Hydrogen in a spherical cavity with a screening cloud and a Robin wall: Temple and Lehmann bounds

In atomic units, H = −½∇² − 1/r + 1 − (4/27)r² acts in the 3D continuum region r < 1.5, with ∂ψ/∂r = −ψ at r = 1.5. The terms after the first two are the potential of a uniform cloud of charge −1 that fills the ball. Enclose E, the lowest level with ℓ = 0. Levels are counted within that sector.

Bounds, including intermediate ones, are rounded outwards (lower ones down, upper ones up). Gaps and percentages come from the printed numbers.

If E < ρ ≤ E₂, the second level, then (H − E)(H − ρ) ≥ 0. That gives Temple's E ≥ ⟨H⟩ − variance/(ρ − ⟨H⟩) whenever ⟨H⟩ < ρ. A polynomial with one node whose local energy Hψ/ψ is proved to exceed 4.09 shows that E₂ does too. Rounding down, take ρ = 4.

Put r = 1.5x and write the radial function as f(x). On 0 < x < 1,
  Hf = [−2x f″ − 4f′ − (6 − 9x + 3x³)f]/(9x).
The measure is x² dx, and f needs f′(1) = −(3/2)f(1). The first three basis functions are
  f₁ = 5 − 3x,  Hf₁ = −2/x + 7 − 3x − (5/3)x² + x³
  f₂ = 7x − 5x²,  Hf₂ = −(28/9)/x + 2 + (31/3)x − 5x² − (7/3)x³ + (5/3)x⁴
  f₃ = 9x² − 7x³,  Hf₃ = −12 + (38/3)x + (41/3)x² − 7x³ − 3x⁴ + (7/3)x⁵
i, j | ⟨fᵢ, fⱼ⟩ | ⟨fᵢ, Hfⱼ⟩ | ⟨Hfᵢ, Hfⱼ⟩
1, 1 | 79/30 | 109/105 | 269/252
1, 2 | 41/20 | 2531/2520 | 1231/648
2, 2 | 179/105 | 5219/3780 | 26864/6237
1, 3 | 5/3 | 1129/1260 | 2152/1485
2, 3 | 81/56 | 5387/3780 | 12951/3080
3, 3 | 319/252 | 11303/6930 | 9714283/1621620

Alone, f₁ has ⟨H⟩ = 218/553 ≈ 0.39421 and variance 0.2500. Subtracting 0.2500/3.606 ≈ 0.06933 gives E ≥ 0.3248.
The 2×2 secular equation 72828ε² − 327076ε + 107839 = 0 has roots 0.35829 and 4.1328 (rounded up), so E ≤ 0.35829. Lehmann's vector, which maximizes the Temple bound, is near
  f = 2f₁ − f₂ = 10 − 13x + 5x²,
  Hf = −(8/9)/x + 12 − (49/3)x + (5/3)x² + (13/3)x³ − (5/3)x⁴,
with ⟨H⟩ = 5729/15264 ≈ 0.3753 and variance 0.1014. Subtracting 0.1014/3.625 ≈ 0.0280 gives E ≥ 0.3473.
The 3×3 secular equation ε³ − 17.8608ε² + 61.4194ε − 19.6247 ≈ 0 has roots 0.35555, 4.1253 and 13.381 (rounded up), so E ≤ 0.35555. Lehmann's vector is near
  f = 24f₁ − 15f₂ + 4f₃ = 120 − 177x + 111x² − 28x³,
  Hf = −(4/3)/x + 90 − (529/3)x + (269/3)x² + 31x³ − 37x⁴ + (28/3)x⁵,
with ⟨H⟩ ≈ 0.35965 and variance 0.01565. Subtracting 0.01565/3.640 ≈ 0.00430 gives E ≥ 0.35535.

More polynomials close the gap, which is given relative to Δ = E₂ − E ≈ 3.74:
functions | Ritz upper | Temple with Ritz's vector | Lehmann lower | gap/Δ | seconds
1 | 0.395 | 0.324 | 0.324 | 0.019 | 0.001
2 | 0.3583 | 0.3417 | 0.3483 | 0.0027 | 0.002
3 | 0.35555 | 0.35489 | 0.35535 | 5.3e-5 | 0.003
4 | 0.3555000 | 0.3554928 | 0.3554955 | 1.2e-6 | 0.004
6 | 0.35549964417 | 0.35549964289 | 0.35549964354 | 1.7e-10 | 0.008

At ρ = 4, raising the lower bound from 0.35535 to 0.35549964354 closes 75% of the 3-function gap.

The sector's lowest level of H + g/r is concave in g, with slope ⟨1/r⟩. Local-energy bounds put it above 0.4891 at g = 0.1, above 0.2183 at g = −0.1 and below 0.3555 at g = 0. The two chords give 1.336 ≤ ⟨1/r⟩ ≤ 1.372.